Choosing operators to bound an ionization energy: 6 electrons in 5 orbitals of azetidine with its N–H9 bond stretched to 1.60 Å

Azetidine (C₃H₇N, SMILES C1CNC1, with its heavy atoms numbered from the left), with its N–H9 bond stretched from 1.01 to 1.60 Å. Bond lengths in Å: C2–N 1.47. We keep 6 electrons in 5 localized RHF/cc-pVDZ orbitals, and freeze the other 26. Filled in the mean field: 1 = σ(N–H9), 2 = σ(C2–N), 3 = sp(N). Empty: 4 = σ*(C2–N), 5 = σ*(N–H9).

Let a_p and b_p remove an up and a down electron from orbital p, and E_pq = a_p†a_q + b_p†b_q. Then H = Σ h_pq E_pq + ½ Σ (pq|rs) (E_pq E_rs − δ_qr E_ps) is defined by these rounded integrals, with h_pq = h_qp and (pq|rs) = (qp|rs) = (rs|pq). Any others are set to zero. That can drop small repulsion integrals, apart from their mean field, which we add to h. With that and the rounding, this H is only a model of the active space. Energies are in millihartree.
h11 = −2675, h22 = −3360, h33 = −3152, h44 = −2260, h55 = −2429, h12 = −86, h13 = −120, h14 = 8, h15 = −598, h23 = −196, h24 = 482, h25 = −16, h34 = 36, h35 = −35, h45 = −19
(11|11) = 536, (11|22) = 411, (11|33) = 446, (11|44) = 379, (11|55) = 534, (22|22) = 756, (22|33) = 515, (22|44) = 663, (22|55) = 433, (33|33) = 758, (33|44) = 491, (33|55) = 484, (44|44) = 649, (44|55) = 404, (55|55) = 571
(12|12) = 24, (13|13) = 30, (14|14) = 15, (15|15) = 177, (23|23) = 31, (24|24) = 166, (25|25) = 23, (34|34) = 32, (35|35) = 39, (45|45) = 20
(11|12) = 29, (11|13) = 31, (11|14) = 3, (11|15) = 24, (11|23) = 3, (11|24) = −89, (11|25) = 23, (11|34) = 10, (11|35) = 30, (11|45) = −3, (22|13) = −11, (22|14) = −27, (22|15) = 147, (22|23) = 18, (22|24) = −60, (22|25) = −6, (22|34) = −38, (22|35) = −15, (22|45) = 7, (33|12) = −2, (33|13) = 12, (33|14) = 16, (33|15) = 168, (33|23) = 35, (33|24) = −139, (33|25) = −11, (33|34) = 4, (33|35) = 5, (33|45) = 35, (44|12) = −8, (44|13) = −5, (44|14) = −23, (44|15) = 134, (44|23) = 10, (44|24) = −16, (44|25) = −9, (44|34) = −30, (44|35) = −9, (44|45) = 11, (55|12) = 21, (55|13) = 24, (55|14) = 7, (55|15) = 30, (55|23) = 9, (55|24) = −109, (55|25) = 17, (55|34) = 7, (55|35) = 25, (55|45) = 5
(12|13) = 9, (12|14) = −11, (12|15) = 7, (12|23) = −5, (12|24) = −18, (12|25) = 22, (12|34) = 4, (12|35) = 12, (12|45) = −16, (13|15) = 4, (13|23) = −3, (13|24) = −3, (13|25) = 11, (13|34) = 9, (13|35) = 32, (13|45) = −5, (14|15) = −6, (14|24) = −12, (14|25) = −13, (14|34) = 5, (14|35) = −2, (14|45) = 14, (15|23) = 7, (15|24) = −60, (15|45) = 13, (23|24) = −16, (23|25) = −5, (23|34) = −23, (23|35) = −5, (23|45) = 3, (24|25) = −7, (24|34) = −8, (24|35) = −2, (24|45) = −9, (25|34) = 4, (25|35) = 14, (25|45) = −19, (34|35) = 11, (34|45) = 2, (35|45) = −7

Let E₁ be the lowest energy of this finite-basis H for 6 electrons with total spin 0 (sector 1), and E₂ that for 5 electrons with total spin 1/2 (sector 2), in the same orbitals. To bound E₂ − E₁ we need both energies from both sides. ⟨H⟩ is linear in the moments γ_pq = ⟨E_pq⟩ and Γ(pq|rs) = ⟨E_pq E_rs⟩ − δ_qr γ_ps, the spin-free one- and two-electron reduced density matrices (RDMs). As H is real, we can take the state to be real, with γ_pq = γ_qp and Γ(pq|rs) = Γ(rs|pq) = Γ(qp|sr). Minimizing ⟨H⟩ over all values of the moments that meet a chosen set of necessary conditions is a semidefinite program, and gives a lower bound (the variational 2-RDM method, or bootstrap).

Our operators are the excitations E_pq, the triplet excitations M_pq = √6 b_p†a_q, the singlet pairs S_pq = b_q a_p + b_p a_q, the triplet pairs T_pq = √6 a_q a_p, the hole pairs S† and T†, and c_p = √2 a_p and c†. The square roots only clear fractions. Averaging a state over all directions of its spin leaves γ and Γ unchanged, so we always do so, for trial states too. Then γ and Γ determine the averages of our operators' products. Normal ordering gives
⟨M_pq†M_rs⟩ = 3δ_pr γ_qs − Γ(qp|rs) − 2Γ(qs|rp)
⟨S_pq†S_rs⟩ = Γ(pr|qs) + Γ(ps|qr)
For holes, add 2δ_pq w_rs + 2δ_rs w_pq − δ_ps w_rq − δ_rq w_ps to each Γ(pq|rs), where w = δ − γ.

The N-representability conditions that we impose are:
- Sum rules, two for the number of electrons and one for the total spin: in sector 1, Σ γ_pp = 6, Σ_r Γ(pq|rr) = 5γ_pq and Σ_r Γ(pr|rq) = −γ_pq, and in sector 2, Σ γ_pp = 5, Σ_r Γ(pq|rr) = 4γ_pq and Σ Γ(pq|qp) = −4.
- Box bounds: 0 ≤ γ_pp ≤ 2, 0 ≤ Γ(pp|qq) ≤ 4, and any other γ is within ±1 and Γ within ±2.
- ⟨A†A⟩ ≥ 0 for each single operator A above.
- The square O†O has ⟨O†O⟩ ≥ 0 for every real combination O of the operators in a chosen basis, so that their moment matrix ⟨A†B⟩ is positive semidefinite. It has a block for each type of operator, and the constant 1 counts as type E. Complete blocks give the P (S, T), Q (S†, T†) and G (E, M) conditions.

This H is small enough to diagonalize, so we do that first. To make a trial state for each sector, we take the main kets of its exact lowest state, and optimize and round their amplitudes. Each trial state, which we don't normalize, gives an upper bound. In its kets, pq creates the singlet pair a_p†b_q† + a_q†b_p†, pp creates a_p†b_p†, and a lone p creates a_p†.
ψ₁ = 200|11 22 33⟩ − 45|22 33 55⟩ − 18|11 33 44⟩ − 6|11 22 55⟩ − 5|13 22 55⟩ − 4|11 22 44⟩ + 4|33 44 55⟩ − 3|11 23 44⟩ − 3|12 33 45⟩ + 3|15 24 33⟩ + 3|22 33 45⟩ + 2|11 22 35⟩ − 2|11 22 45⟩ − 2|11 33 55⟩ − 2|12 33 44⟩ + |11 23 55⟩ + |11 24 33⟩ − |11 25 34⟩ + |11 33 45⟩ + |14 22 33⟩ − |22 33 44⟩ + |22 44 55⟩ + |23 44 55⟩ − |24 33 55⟩
Its energy is U₁ ≈ −11068.713, and its correlation energy, counted from its first ket, is 63. The orbitals hold 1.90, 1.98, 2.00, 0.02 and 0.10 electrons.

ψ₂ = 100|11 22 3⟩ − 60|22 33 1⟩ − 27|11 33 2⟩ + 24|15 22 3⟩ − 15|22 55 3⟩ − 9|11 24 3⟩ − 7|11 44 3⟩ + 7|22 35 1⟩ − 5|11 22 5⟩ − 5|22 33 5⟩ + 5|33 44 1⟩ + 5|33 55 2⟩ − 4|15 33 2⟩ + 3|24 33 1⟩ + 2|11 22 4⟩ − 2|11 25 3⟩ − 2|11 34 2⟩ − 2|12 33 4⟩ + 2|12 33 5⟩ − 2|12 45 3⟩ + 2|14 22 3⟩ − 2|15 44 3⟩ + 2|22 55 1⟩ − 2|24 33 5⟩ + 2|24 55 3⟩ + |11 33 4⟩ − |12 44 3⟩ + |22 44 1⟩ − |22 44 3⟩ + |25 34 1⟩ + |33 44 5⟩ + |44 55 3⟩
Its energy is U₂ ≈ −10692.904, and its correlation energy, counted from the determinant of its most occupied natural orbitals, is 43. The orbitals hold 1.67, 1.92, 1.28, 0.02 and 0.10 electrons, each rounded separately. We also solve each sector with complete blocks beforehand, and use those bounds and the exact energies to decide when to stop.

Each sector's gap is its U minus its lower bound, a gain is a rise of that bound, and the window on E₂ − E₁ is the sum of the two gaps. We use one basis for both sectors. We start from 36 operators, and add 8 by a quick search in sector 1 that, after each solve, takes the candidate with the highest estimated gain per operator. That gives this basis:
Complete blocks: E, T†
Block M: M24, M42
Block S: S22, S44
Block S†: S11†, S15†, S33†, S55†
The bounds are then −11085.97 and −10743.7.

At each step we look for single operators or groups of up to three that would rule out either sector's minimizer, and shortlist them by cheap estimates that use the trial states. We try each candidate by solving both sectors again, and keep the one that narrows the window most per operator. Those that we show or work through are picked afterwards: the winner, the best for each sector alone, and a sample that favours the better ones. We give each with the lowest eigenvalue that its block would have at each sector's minimizer. It can gain only where that is negative. Choices are made before rounding, and ties or very near ties are broken arbitrarily. Gains, losses and computed bounds follow from the rounded gaps, so a very small gain or loss shows as zero. Moments, matrix entries, weights and other diagnostics are each rounded from unrounded values, so they can disagree in the last digits, or show as zero when small. Numbers are computed in floating point unless they are called proved. Proved bounds are rounded outwards, and their differences come from the printed numbers. By the minimizer we mean the optimal moments, taken near their analytic centre if they aren't unique.

The dual solution is a certificate: it writes ⟨H⟩ as the bound plus nonnegative terms, such as weighted squares. A term's slack is its value in ψ, so the slacks add up to the gap and show where the bound, or ψ, falls short. In a tight certificate, an operator's square can therefore have a large weight only if the operator nearly annihilates ψ. A certificate's split into squares isn't unique, so squares that we quote in different places can come from different splits.

Step 1. The gaps are 17.26 and 50.8. We try 24 candidates, and show 10.
The minimizer in sector 2 has Γ(11|22) = 3.06 (3.21 in ψ₂), Γ(13|23) = −0.033 (0.00 in ψ₂; coefficient −6 in ⟨H⟩, counting every term with this moment), γ33 = 1.301 (1.281 in ψ₂), γ11 = 1.61, γ22 = 1.90, Γ(12|21) = −1.55 and Γ(33|33) = 0.606. For O = S12† + 0.9 S33†,
⟨O†O⟩ = [2 − γ11 − γ22 + Γ(11|22) + Γ(12|21)] + 0.81[4 − 4γ33 + 2Γ(33|33)] + 3.6Γ(13|23) = 0.000 + 0.006 − 0.119 = −0.113, against 0.031 in ψ₂.
add | eigenvalue in sector 1 | in sector 2 | gain in sector 1 | in sector 2
M14 | −0.013 | −0.0022 | 0.24 | 0.1
M15 | −0.0056 | −0.031 | 0.25 | 0.7
M34 | −0.0058 | −0.026 | 0.02 | 0.4
M44 | −0.0026 | −0.047 | 0.08 | 1.2
M51 | −0.013 | −0.020 | 0.73 | 1.0
S55 | −0.044 | −0.10 | 0.26 | 1.1
S12† | −0.018 | −0.069 | 0.33 | 0.9
S13† | −0.062 | −0.25 | 0.96 | 4.1
S22†, S23†, S44† | −0.22 | −0.39 | 6.91 | 9.9
S23† | −0.075 | −0.085 | 1.48 | 3.1
We keep S22†, S23† and S44†. To see why S22† and S44† go together, note that S22†|11 44 3⟩ = S44†|11 22 3⟩. These kets have amplitudes −7 and 100 in ψ₂, so they cancel in S22† + 0.07 S44†. Its square averages to 0.0018 in ψ₂, against 0.021 for S22† alone. The new certificate in sector 2 has S44† in the square of S22† + 0.58 S33† + 0.54 S23† + 0.13 S44† + …, with weight 36, and its cross terms with S44† supply 11 of the coefficient 32 of Γ(34|34) in ⟨H⟩.

Step 2. The gaps are 10.35 and 40.9. We try 26 candidates, and show 6.
Sector 2. Terms with most slack, taking at most one from each block: the square of E15 − 0.48 E55 − 0.47 E11 + 0.36 E51 + … with weight 187 has 14; the square of S11† + 0.73 S33† + 0.53 S22† + 0.42 S23† + … with weight 25 has 3.6.
The minimizer in sector 2 has Γ(11|13) = 0.30 (0.39 in ψ₂; coefficient 62 in ⟨H⟩) and Γ(15|15) = −0.42 (−0.21 in ψ₂; coefficient 177 in ⟨H⟩). For A = S13†, B = S11† and C = S55†,
⟨A†A⟩ = 2 − γ11 − γ33 + Γ(11|33) + Γ(13|31) = 0
⟨A†B⟩ = −2γ13 + 2Γ(11|13) = −0.17, ⟨B†B⟩ = 4 − 4γ11 + 2Γ(11|11) = 0.22
⟨A†C⟩ = 2Γ(15|35) = −0.24, ⟨B†C⟩ = 2Γ(15|15) = −0.84, ⟨C†C⟩ = 4 − 4γ55 + 2Γ(55|55) = 3.44
So O = A + 0.9B + 0.3C has ⟨O†O⟩ = −0.42, against 0.13 in ψ₂.
add | eigenvalue 1 | eigenvalue 2 | gain 1 | gain 2
M13, M15, M51 | −0.22 | −0.39 | 3.19 | 8.0
M51 | −0.037 | −0.030 | 1.92 | 1.3
S13 | −0.0034 | −0.0014 | 0.09 | 0.0
S23 | −0.0032 | 0.010 | 0.12 | 0.0
S13† | −0.043 | −0.25 | 0.69 | 4.3
S24† | −0.0073 | −0.016 | 0.15 | 0.3
We keep S13†, which puts a singlet pair into σ(N–H9) and sp(N).

Step 3. The gaps are 9.66 and 36.6. We try 27 candidates, and show 6.
Sector 1. The off-diagonal moments that lower the minimizer's energy most, relative to ψ₁, are Γ(14|25) = 0.17 (0.00 in ψ₁; coefficient −26 in ⟨H⟩), Γ(24|24) = −0.203 (−0.177 in ψ₁; coefficient 166 in ⟨H⟩) and Γ(15|24) = 0.12 (0.09 in ψ₁; coefficient −120 in ⟨H⟩).
Sector 2. Slack in each block or other part of the certificate, leaving out any that rounds to zero: single operators 0.8, E 29.2, M 0.7, S† 5.1, T† 0.8.
The minimizer in sector 1 has Γ(55|55) = 0.082 (0.100 in ψ₁), Γ(11|11) = 1.90, Γ(13|13) = 0.02, Γ(15|15) = −0.427, Γ(33|33) = 1.99 and Γ(35|35) = −0.09. For O = S55 + 0.2 S11 + 0.04 S33,
⟨O†O⟩ = 2Γ(55|55) + 0.08Γ(11|11) + 0.0032Γ(33|33) + 0.8Γ(15|15) + 0.16Γ(35|35) + 0.032Γ(13|13) = 0.164 + 0.152 + 0.006 − 0.342 − 0.014 + 0.001 = −0.033, against 0.0091 in ψ₁.
add | eigenvalue 1 | eigenvalue 2 | gain 1 | gain 2
M15, M35, M51 | −0.22 | −0.32 | 3.35 | 7.5
M45 | −0.00024 | −0.0073 | 0.01 | 0.4
M51 | −0.038 | −0.032 | 2.10 | 1.4
S11, S33, S55 | −0.077 | −0.26 | 0.61 | 4.3
S12 | −0.0033 | 0.019 | 0.12 | 0.0
S35† | −0.0049 | −0.094 | 0.14 | 4.2
We keep S35†, which puts a singlet pair into sp(N) and σ*(N–H9). Note that S13†|15 22 3⟩ = −S35†|11 22 3⟩ and S13†|22 35 1⟩ = −S35†|11 22 3⟩. In ψ₂, |15 22 3⟩, |22 35 1⟩ and |11 22 3⟩ have amplitudes 24, 7 and 100, so they cancel in S13† + 0.31 S35†. Its square averages to 0.023 in ψ₂, against 0.077 for S13† alone. The new certificate in sector 2 has S35† in the square of S13† + 0.72 S11† + 0.52 S35† + 0.4 S15† + …, with weight 37, and its cross terms with S35† supply 38 of the coefficient 64 of Γ(13|35) in ⟨H⟩.

Step 4. The gaps are 9.52 and 32.4. We try 26 candidates, and show 7.
The minimizer in sector 1 has Γ(14|25) = 0.17 (0.00 in ψ₁; coefficient −26 in ⟨H⟩). For A = M24, B = M42 and C = M51,
⟨A†A⟩ = 3γ44 − 2Γ(22|44) − Γ(24|42) = 0.063
⟨A†B⟩ = −3Γ(24|24) = 0.61, ⟨B†B⟩ = 3γ22 − 2Γ(22|44) − Γ(24|42) = 5.89
⟨A†C⟩ = −2Γ(14|25) − Γ(15|24) = −0.47, ⟨B†C⟩ = −2Γ(12|45) − Γ(15|42) = 0.03, ⟨C†C⟩ = 3γ11 − 2Γ(11|55) − Γ(15|51) = 5.66
So O = A − 0.1B + 0.1C has ⟨O†O⟩ = −0.038, against 0.044 in ψ₁.
add | eigenvalue 1 | eigenvalue 2 | gain 1 | gain 2
M13 | −0.000039 | −0.0080 | 0.01 | 0.3
M15, M35, M51 | −0.22 | −0.27 | 3.36 | 6.5
M51 | −0.039 | −0.028 | 2.23 | 1.3
M15, M51 | −0.22 | −0.25 | 3.36 | 3.7
S11, S55 | −0.068 | −0.22 | 0.31 | 4.6
S23 | −0.0035 | 0.024 | 0.11 | 0.0
S12†, S45† | −0.066 | −0.066 | 2.85 | 1.8
We keep M51, which moves an electron from σ(N–H9) to σ*(N–H9) and flips its spin. The new certificate in sector 1 has M51 in the square of M24 − 0.1 M42 + 0.04 M51, with weight 99, and its cross terms with M51 supply −18 of the coefficient −26 of Γ(14|25) in ⟨H⟩.

Step 5. The gaps are 7.29 and 31.1. We try 26 candidates, and show 9.
Sector 1. Slack by part: single operators 0.4, E 4.7, M 0.8, S† 0.6, T† 0.8.
The minimizer in sector 1 has Γ(55|55) = 0.082 (0.100 in ψ₁), Γ(11|11) = 1.90, Γ(13|13) = 0.02, Γ(15|15) = −0.429, Γ(33|33) = 1.98 and Γ(35|35) = −0.08. For O = S55 + 0.2 S11 + 0.04 S33,
⟨O†O⟩ = 2Γ(55|55) + 0.08Γ(11|11) + 0.0032Γ(33|33) + 0.8Γ(15|15) + 0.16Γ(35|35) + 0.032Γ(13|13) = 0.164 + 0.152 + 0.006 − 0.343 − 0.013 + 0.001 = −0.033, against 0.0091 in ψ₁.
add | eigenvalue 1 | eigenvalue 2 | gain 1 | gain 2
M15 | −0.11 | −0.18 | 1.13 | 2.4
M25 | −0.00017 | −0.019 | 0.00 | 0.3
M43 | −0.0023 | −0.0037 | 0.16 | 0.2
M44 | −0.0018 | −0.045 | 0.04 | 1.1
S11, S33, S55 | −0.10 | −0.24 | 0.97 | 5.0
S15 | −0.0080 | 0.027 | 0.01 | 0.0
S15, S45, S55 | −0.030 | −0.10 | 0.14 | 1.5
S24† | −0.011 | −0.033 | 0.24 | 1.5
S45† | −0.014 | −0.0042 | 0.48 | 0.1
We keep M15, which moves an electron from σ*(N–H9) to σ(N–H9) and flips its spin. Note that M15|22 55 3⟩ = −M51|11 22 3⟩. These kets have amplitudes −15 and 100 in ψ₂, so they cancel in M15 − 0.15 M51. Its square averages to 0.035 in ψ₂, against 0.12 for M15 alone. The new certificate in sector 2 has M15 in the square of M15 − 0.3 M24 − 0.22 M51 + 0.05 M42, with weight 20, and its cross terms with M15 supply 27 of the coefficient 177 of Γ(15|15) in ⟨H⟩.

Step 6. The gaps are 6.16 and 28.73. We try 30 candidates, and show 9.
Sector 1. Terms with most slack: the square of E24 − 0.88 E14 + 0.85 E21 + 0.79 E25 + … with weight 32 has 1.3; the square of S33† + 0.53 S22† + 0.36 S23† + 0.32 S11† + … with weight 72 has 0.39.
Sector 1. Off the diagonal, the energy is lowered most by Γ(15|33) = −0.013 (0.001 in ψ₁; coefficient 336 in ⟨H⟩), Γ(15|22) = −0.015 (0.001 in ψ₁; coefficient 294 in ⟨H⟩) and γ24 = 0.0080 (0.0106 in ψ₁; coefficient 964 in ⟨H⟩).
The minimizer in sector 2 has Γ(23|54) = −0.06 (0.00 in ψ₂; coefficient 6 in ⟨H⟩). For A = M24, B = M35 and C = M42,
⟨A†A⟩ = 3γ44 − 2Γ(22|44) − Γ(24|42) = 0.060
⟨A†B⟩ = −2Γ(23|54) − Γ(24|53) = 0.132, ⟨B†B⟩ = 3γ55 − 2Γ(33|55) − Γ(35|53) = 0.21
⟨A†C⟩ = −3Γ(24|24) = 0.57, ⟨B†C⟩ = −Γ(24|35) − 2Γ(25|34) = 0.01, ⟨C†C⟩ = 3γ22 − 2Γ(22|44) − Γ(24|42) = 5.68
So O = A − 0.5B − 0.1C has ⟨O†O⟩ = −0.076, against 0.039 in ψ₂.
add | eigenvalue 1 | eigenvalue 2 | gain 1 | gain 2
M11 | −0.0033 | −0.022 | 0.02 | 0.70
M35 | −0.00013 | −0.092 | 0.00 | 2.84
M44 | −0.0031 | −0.044 | 0.08 | 1.14
S11, S33, S55 | −0.076 | −0.19 | 0.54 | 3.08
S11, S55 | −0.066 | −0.18 | 0.39 | 2.74
S33 | −0.0034 | 0.012 | 0.08 | 0.00
S33, S55 | −0.017 | −0.084 | 0.25 | 0.57
S12†, S45† | −0.027 | −0.063 | 0.70 | 1.06
S45† | −0.012 | −0.0054 | 0.36 | 0.10
We keep M35, which moves an electron from σ*(N–H9) to sp(N) and flips its spin. Since M35 takes an electron from the nearly empty σ*(N–H9), it nearly annihilates ψ₂, and its square averages to only 0.16 there. The new certificate in sector 2 has M35 in the square of M24 − 0.52 M15 − 0.27 M35 − 0.1 M42 + …, with weight 52, and its cross terms with M35 supply −2.8 of the coefficient −4 of Γ(24|35) in ⟨H⟩.

Step 7. The gaps are 6.16 and 25.89. We try 27 candidates, and show 7.
The minimizer in sector 2 has γ11 = 1.61 (1.67 in ψ₂) and Γ(11|13) = 0.415 (0.393 in ψ₂; coefficient 62 in ⟨H⟩). For A = M11, B = M31 and C = M51,
⟨A†A⟩ = 3γ11 − 3Γ(11|11) = 0.86
⟨A†B⟩ = −3Γ(11|13) = −1.25, ⟨B†B⟩ = 3γ11 − 2Γ(11|33) − Γ(13|31) = 1.88
⟨A†C⟩ = −3Γ(11|15) = −0.81, ⟨B†C⟩ = −2Γ(11|35) − Γ(13|51) = −0.14, ⟨C†C⟩ = 3γ11 − 2Γ(11|55) − Γ(15|51) = 4.65
So O = A + 0.6B + 0.2C has ⟨O†O⟩ = −0.13, against 0.023 in ψ₂.
add | eigenvalue 1 | eigenvalue 2 | gain 1 | gain 2
M11, M31 | −0.0034 | −0.14 | 0.02 | 3.51
M22 | −0.0069 | −0.0080 | 0.12 | 0.29
M33 | −0.0035 | −0.014 | 0.16 | 0.60
S11, S33, S55 | −0.076 | −0.15 | 0.54 | 2.08
S12† | −0.011 | −0.035 | 0.13 | 0.24
S24† | −0.0089 | −0.033 | 0.20 | 1.15
S45† | −0.012 | −0.0046 | 0.36 | 0.11
We keep M11 and M31. The operator M31 + 1.6 M11 puts an electron into the combination of orbitals φ3 + 1.6φ1 (where φ_p is orbital p), which already holds 1.92 electrons. So its square averages to only 0.47 in ψ₂, against 2.0 for M31 alone. The new certificate in sector 2 has M31 in the square of M15 − 0.6 M11 − 0.41 M31 − 0.11 M24 + …, with weight 29, and its cross terms with M31 supply −2.7 of the coefficient −6 of Γ(13|24) in ⟨H⟩.

Step 8. The gaps are 6.14 and 22.38. We try 29 candidates, and show 7.
The minimizer in sector 2 has γ33 = 1.32 (1.28 in ψ₂). For A = S33†, B = S24† and C = S44†,
⟨A†A⟩ = 4 − 4γ33 + 2Γ(33|33) = 0.012
⟨A†B⟩ = 2Γ(23|43) = 0.026, ⟨B†B⟩ = 2 − γ22 − γ44 + Γ(22|44) + Γ(24|42) = 0.081
⟨A†C⟩ = 2Γ(34|34) = −0.15, ⟨B†C⟩ = −2γ24 + 2Γ(24|44) = 0.25, ⟨C†C⟩ = 4 − 4γ44 + 2Γ(44|44) = 3.93
So O = A − 0.5B + 0.07C has ⟨O†O⟩ = −0.013, against 0.020 in ψ₂.
add | eigenvalue 1 | eigenvalue 2 | gain 1 | gain 2
M14 | −0.014 | −0.0082 | 0.10 | 0.01
M34, M53 | −0.042 | −0.13 | 0.42 | 0.69
M53 | −0.012 | −0.0032 | 0.22 | 0.11
S11, S45, S55 | −0.067 | −0.20 | 0.42 | 1.48
S33 | −0.0032 | 0.012 | 0.08 | 0.00
S24† | −0.0087 | −0.041 | 0.20 | 1.09
S45† | −0.012 | −0.0051 | 0.37 | 0.11
We keep S24†, which puts a singlet pair into σ(C2–N) and σ*(C2–N). The new certificate in sector 2 has S24† in the square of S13† − 0.81 S24† + 0.71 S33† − 0.48 S23† + …, with weight 18, and its cross terms with S24† supply −42 of the coefficient −46 of Γ(23|43) in ⟨H⟩.

Step 9. The gaps are 5.94 and 21.29. We try 30 candidates, and show 7.
Sector 2. Terms with most slack: the square of E15 − 0.92 E11 − 0.76 E55 + 1.76 + … with weight 148 has 4.0; the square of S33† + 0.6 S22† + 0.52 S23† + 0.42 S15† + … with weight 42 has 1.7; the square of M15 − 0.71 M24 − 0.65 M11 − 0.43 M31 + … with weight 26 has 1.2.
The minimizer in sector 2 has Γ(44|44) = 0.032 (0.011 in ψ₂), Γ(24|44) = 0.001 (0.009 in ψ₂; coefficient −32 in ⟨H⟩), γ22 = 1.91, γ24 = −0.123, γ44 = 0.032, Γ(22|44) = 0.013, Γ(24|24) = −0.18 and Γ(24|42) = 0.01. For O = M44 − 0.6 M24 + 0.1 M42,
⟨O†O⟩ = [3γ44 − 3Γ(44|44)] + 0.36[3γ44 − 2Γ(22|44) − Γ(24|42)] + 0.01[3γ22 − 2Γ(22|44) − Γ(24|42)] + 3.6Γ(24|44) + 0.2[3γ24 − 3Γ(24|44)] + 0.36Γ(24|24) = 0.000 + 0.022 + 0.057 + 0.004 − 0.074 − 0.065 = −0.056, against 0.017 in ψ₂.
add | eigenvalue 1 | eigenvalue 2 | gain 1 | gain 2
M34, M53 | −0.042 | −0.12 | 0.46 | 0.75
M44 | −0.0023 | −0.051 | 0.07 | 1.18
S11, S33, S55 | −0.077 | −0.17 | 0.62 | 0.94
S11, S45, S55 | −0.069 | −0.20 | 0.49 | 1.47
S12 | −0.0030 | 0.024 | 0.06 | 0.00
S34† | −0.0094 | −0.014 | 0.19 | 0.45
S45† | −0.013 | −0.0061 | 0.39 | 0.15
We keep M44, which flips the spin in σ*(C2–N). The new certificate in sector 2 has M44 in the square of M24 − 0.35 M44 − 0.11 M42 − 0.03 M31 + …, with weight 93, and its cross terms with M44 supply −2.0 of the coefficient −10 of Γ(13|44) in ⟨H⟩.

Step 10. The gaps are 5.87 and 20.11. We try 29 candidates, and show 7.
Sector 2. Off the diagonal, the energy is lowered most by Γ(15|22) = 0.44 (0.49 in ψ₂; coefficient 294 in ⟨H⟩), Γ(15|15) = −0.28 (−0.21 in ψ₂; coefficient 177 in ⟨H⟩) and Γ(24|24) = −0.17 (−0.14 in ψ₂; coefficient 166 in ⟨H⟩).
The minimizer in sector 2 has Γ(24|24) = −0.17 (−0.14 in ψ₂; coefficient 166 in ⟨H⟩) and Γ(23|34) = 0.16 (0.10 in ψ₂; coefficient −46 in ⟨H⟩). For A = M24, B = M42 and C = M33,
⟨A†A⟩ = 3γ44 − 2Γ(22|44) − Γ(24|42) = 0.0547
⟨A†B⟩ = −3Γ(24|24) = 0.524, ⟨B†B⟩ = 3γ22 − 2Γ(22|44) − Γ(24|42) = 5.70
⟨A†C⟩ = −2Γ(23|34) − Γ(24|33) = −0.169, ⟨B†C⟩ = −2Γ(23|34) − Γ(24|33) = −0.17, ⟨C†C⟩ = 3γ33 − 3Γ(33|33) = 2.03
So O = A − 0.1B + 0.08C has ⟨O†O⟩ = −0.0044, against 0.016 in ψ₂.
add | eigenvalue 1 | eigenvalue 2 | gain 1 | gain 2
M14 | −0.014 | −0.027 | 0.09 | 0.07
M33 | −0.0029 | −0.015 | 0.07 | 0.76
M43 | −0.0046 | −0.011 | 0.15 | 0.63
M53 | −0.012 | −0.0021 | 0.23 | 0.08
M54 | −0.0027 | −0.046 | 0.02 | 0.39
S11, S45, S55 | −0.071 | −0.15 | 0.50 | 1.11
S45† | −0.013 | −0.0073 | 0.39 | 0.19
We keep M33, which flips the spin in sp(N). The new certificate in sector 2 has M33 in the square of M24 − 0.41 M15 − 0.28 M44 − 0.11 M42 + 0.05 M33 + …, with weight 72, and its cross terms with M33 supply −14 of the coefficient −46 of Γ(23|34) in ⟨H⟩.

Step 11. The gaps are 5.80 and 19.35. We try 27 candidates, and show 11.
The minimizer in sector 1 has Γ(34|35) = −0.07 (−0.02 in ψ₁; coefficient 22 in ⟨H⟩) and Γ(13|23) = 0.003 (−0.001 in ψ₁; coefficient −6 in ⟨H⟩). For A = S12†, B = S33† and C = S45†,
⟨A†A⟩ = 2 − γ11 − γ22 + Γ(11|22) + Γ(12|21) = 0
⟨A†B⟩ = 2Γ(13|23) = 0.005, ⟨B†B⟩ = 4 − 4γ33 + 2Γ(33|33) = 0.011
⟨A†C⟩ = Γ(14|25) + Γ(15|24) = 0.12, ⟨B†C⟩ = 2Γ(34|35) = −0.14, ⟨C†C⟩ = 2 − γ44 − γ55 + Γ(44|55) + Γ(45|54) = 1.88
So O = A − 0.8B − 0.1C has ⟨O†O⟩ = −0.029, against 0.0081 in ψ₁.
add | eigenvalue 1 | eigenvalue 2 | gain 1 | gain 2
M14 | −0.016 | −0.029 | 0.10 | 0.08
M21 | −0.000079 | −0.0067 | 0.00 | 0.16
M43 | −0.0056 | −0.0085 | 0.16 | 0.53
M54 | −0.0069 | −0.057 | 0.04 | 0.54
M54, M55 | −0.0077 | −0.23 | 0.14 | 1.00
M55 | −0.0028 | −0.036 | 0.12 | 0.23
S23 | −0.0026 | 0.0035 | 0.07 | 0.00
S33 | −0.0031 | −0.0059 | 0.10 | 0.03
S12† | −0.012 | −0.038 | 0.15 | 0.28
S12†, S45† | −0.028 | −0.040 | 0.85 | 0.55
S45† | −0.014 | −0.0085 | 0.42 | 0.22
We keep S12† and S45†. Note that S12†|12 33 45⟩ = −2 S45†|11 22 33⟩ and S12†|15 24 33⟩ = S45†|11 22 33⟩. In ψ₁, |12 33 45⟩, |15 24 33⟩ and |11 22 33⟩ have amplitudes −3, 3 and 200, so they cancel in S12† − 0.045 S45†. Its square averages to 0.0011 in ψ₁, against 0.0050 for S12† alone. The new certificate in sector 1 has S45† in the square of S33† − 0.82 S12† − 0.44 S11† + 0.09 S45† + …, with weight 34, and its cross terms with S45† supply 12 of the coefficient 22 of Γ(34|35) in ⟨H⟩.

Step 12. The gaps are 4.95 and 18.80. We try 28 candidates, and show 6.
Sector 1. Slack by part: E 3.2, M 0.5, S 0.1, S† 0.6, T† 0.6.
The minimizer in sector 2 has Γ(44|45) = 0.019 (0.000 in ψ₂; coefficient 22 in ⟨H⟩) and Γ(44|55) = 0.030 (0.004 in ψ₂). For A = M44, B = M54 and C = M42,
⟨A†A⟩ = 3γ44 − 3Γ(44|44) = 0.027
⟨A†B⟩ = −3Γ(44|45) = −0.056, ⟨B†B⟩ = 3γ44 − 2Γ(44|55) − Γ(45|54) = 0.02
⟨A†C⟩ = 3γ24 − 3Γ(24|44) = −0.38, ⟨B†C⟩ = −3Γ(24|54) = −0.04, ⟨C†C⟩ = 3γ22 − 2Γ(22|44) − Γ(24|42) = 5.70
So O = A + 0.8B + 0.1C has ⟨O†O⟩ = −0.075, against 0.059 in ψ₂.
add | eigenvalue 1 | eigenvalue 2 | gain 1 | gain 2
M13, M34, M53 | −0.027 | −0.070 | 0.28 | 0.62
M34 | −0.017 | −0.054 | 0.11 | 0.42
M54 | −0.0082 | −0.056 | 0.08 | 0.58
S11, S33, S55 | −0.080 | −0.14 | 0.65 | 1.21
S11, S55 | −0.072 | −0.12 | 0.50 | 0.72
S34† | −0.0085 | −0.0052 | 0.09 | 0.06
We keep M54, which moves an electron from σ*(C2–N) to σ*(N–H9) and flips its spin. Since M54 takes an electron from the nearly empty σ*(C2–N), it nearly annihilates ψ₂, and its square averages to only 0.067 there. The new certificate in sector 2 has M54 in the square of M15 − 0.89 M44 + 0.72 M24 − 0.5 M54 − 0.27 M51 + …, with weight 13, and its cross terms with M54 supply 11 of the coefficient 16 of γ14 in ⟨H⟩.

Step 13. The gaps are 4.87 and 18.22. We try 25 candidates, and show 6.
The minimizer in sector 1 has Γ(45|45) = −0.022 (0.005 in ψ₁; coefficient 20 in ⟨H⟩), Γ(11|11) = 1.89, Γ(14|14) = −0.04, Γ(15|15) = −0.43, Γ(44|44) = 0.018 and Γ(55|55) = 0.100. For O = S55 + 0.8 S44 + 0.2 S11,
⟨O†O⟩ = 2Γ(55|55) + 1.28Γ(44|44) + 0.08Γ(11|11) + 3.2Γ(45|45) + 0.8Γ(15|15) + 0.64Γ(14|14) = 0.200 + 0.023 + 0.151 − 0.070 − 0.344 − 0.026 = −0.066, against 0.043 in ψ₁.
add | eigenvalue 1 | eigenvalue 2 | gain 1 | gain 2
M23 | −0.0031 | −0.0084 | 0.10 | 0.21
M43 | −0.0023 | −0.0078 | 0.13 | 0.50
M52 | −0.00094 | −0.0078 | 0.06 | 0.06
S11 | −0.0016 | −0.011 | 0.04 | 0.08
S11, S55 | −0.071 | −0.10 | 0.55 | 0.61
S15 | −0.0069 | −0.021 | 0.03 | 0.14
We keep M43, which moves an electron from sp(N) to σ*(C2–N) and flips its spin.

Step 14. The gaps are 4.74 and 17.72. We try 25 candidates, and show 7.
Sector 2. Slack by part: single operators 0.6, E 10.6, M 2.1, S† 3.2, T† 1.2.
The minimizer in sector 2 has Γ(15|15) = −0.278 (−0.21 in ψ₂; coefficient 177 in ⟨H⟩), Γ(35|35) = −0.076 (−0.02 in ψ₂; coefficient 39 in ⟨H⟩), Γ(11|11) = 1.31, Γ(13|13) = 0.02, Γ(33|33) = 0.65 and Γ(55|55) = 0.054. For O = S55 + 0.2 S11 + 0.1 S33,
⟨O†O⟩ = 2Γ(55|55) + 0.08Γ(11|11) + 0.02Γ(33|33) + 0.8Γ(15|15) + 0.4Γ(35|35) + 0.08Γ(13|13) = 0.108 + 0.105 + 0.013 − 0.222 − 0.030 + 0.002 = −0.024, against 0.013 in ψ₂.
add | eigenvalue 1 | eigenvalue 2 | gain 1 | gain 2
M41 | −0.0022 | −0.0048 | 0.07 | 0.29
M55 | −0.0043 | −0.11 | 0.07 | 0.44
S11, S33, S55 | −0.081 | −0.13 | 0.69 | 1.08
S11, S45, S55 | −0.073 | −0.12 | 0.55 | 1.05
S11, S55 | −0.073 | −0.10 | 0.55 | 0.59
S34† | −0.0048 | −0.0090 | 0.05 | 0.14
T14, T15, T25 | 0.017 | −0.072 | 0.00 | 0.79
We keep S11, S33 and S55. Note that S55|22 55 3⟩ = S11|11 22 3⟩. These kets have amplitudes −15 and 100 in ψ₂, so they cancel in S55 + 0.15 S11. Its square averages to 0.0018 in ψ₂, against 0.066 for S55 alone. The new certificate in sector 2 has S11 in the square of S44 + 0.45 S55 + 0.12 S33 + 0.11 S11 + …, with weight 16, and its cross terms with S11 supply 7.0 of the coefficient 15 of Γ(14|14) in ⟨H⟩.

Step 15. The gaps are 4.05 and 16.64. We try 25 candidates, and show 10.
The minimizer in sector 2 has Γ(15|15) = −0.275 (−0.21 in ψ₂; coefficient 177 in ⟨H⟩), Γ(11|55) = 0.042 (0.067 in ψ₂), Γ(11|11) = 1.32, Γ(11|15) = 0.246, Γ(15|51) = 0.042, Γ(15|55) = −0.036 and Γ(55|55) = 0.067. For O = S15 − 0.7 S55 − 0.3 S11,
⟨O†O⟩ = [Γ(11|55) + Γ(15|51)] + 0.98Γ(55|55) + 0.18Γ(11|11) − 2.8Γ(15|55) − 1.2Γ(11|15) + 0.84Γ(15|15) = 0.084 + 0.066 + 0.238 + 0.101 − 0.295 − 0.231 = −0.037, against 0.0041 in ψ₂.
add | eigenvalue 1 | eigenvalue 2 | gain 1 | gain 2
M14 | −0.0084 | −0.055 | 0.19 | 0.30
M21 | −0.00090 | −0.0093 | 0.01 | 0.16
M32 | −0.0018 | −0.0075 | 0.02 | 0.24
M53 | −0.0074 | −0.0022 | 0.11 | 0.09
S13, S15, S45 | −0.016 | −0.12 | 0.15 | 2.63
S15 | −0.016 | −0.038 | 0.10 | 1.22
S35 | −0.00016 | −0.026 | 0.00 | 0.13
S14† | −0.0087 | −0.022 | 0.15 | 0.37
S25† | −0.0064 | −0.0053 | 0.17 | 0.11
S34† | −0.0056 | −0.010 | 0.09 | 0.18
We keep S15, which takes a singlet pair from σ(N–H9) and σ*(N–H9). The new certificate in sector 2 has S15 in the square of S15 − 0.45 S55 − 0.28 S11 + 0.07 S44 + …, with weight 64, and its cross terms with S15 supply 18 of the coefficient 28 of Γ(14|54) in ⟨H⟩.

With 21 operators added, the gaps are 3.95 and 15.42. We stop here to keep the program small. Complete blocks would leave 2.798 and 8.97. This is what each of the earlier choices is now worth:
operators | loss in sector 1 if removed | in sector 2
S22†, S23†, S44† | 5.14 | 6.95
S13† | 0.48 | 1.57
S35† | 0.08 | 0.91
M51 | 1.41 | 2.88
M15 | 0.30 | 1.65
M35 | 0.00 | 0.49
M11, M31 | 0.27 | 1.28
S24† | 0.22 | 1.20
M44 | 0.21 | 1.13
M33 | 0.17 | 0.91
S12†, S45† | 0.96 | 0.85
M54 | 0.10 | 0.42
M43 | 0.11 | 0.47
S11, S33, S55 | 0.77 | 2.15

The sum-of-squares certificate for the conditions that we chose, rounded to rational numbers and verified in exact arithmetic, proves E₁ ≥ −11072.66. These are some of its main squares:
weight | operator | slack
459 | E24 + 0.22 E44 + 0.19 E22 − 0.5 + … | 0.40
214 | E15 − 0.33 E55 − 0.32 E11 + 0.23 + … | 0.41
100 | M24 + 0.11 M33 − 0.09 M42 − 0.06 M44 + … | 0.24
56 | S11† − 0.24 S15† + 0.23 S55† − 0.18 S35† + … | 0.03

The sum-of-squares certificate for the conditions that we chose, rounded to rational numbers and verified in exact arithmetic, proves E₂ ≥ −10708.33. These are some of its main squares:
weight | operator | slack
248 | E11 + 0.82 E55 + 0.48 E33 − 2.32 + … | 1.3
121 | E15 + 0.56 E33 + 0.37 E55 − 1.34 + … | 1.0
65 | T24† + 0.35 T34† − 0.19 T15† − 0.15 T23† + … | 0.5
34 | M15 − 0.58 M11 − 0.34 M31 − 0.29 M44 + … | 1.1

With the trial states, we have proved −11072.66 ≤ E₁ ≤ −11068.71 and −10708.33 ≤ E₂ ≤ −10692.90, and so 360.38 ≤ E₂ − E₁ ≤ 379.76. In particular, sector 1 is the lower. This holds for this rounded H, and is not a bound for the real molecule. Our earlier diagonalization gave E₂ − E₁ ≈ 374.71.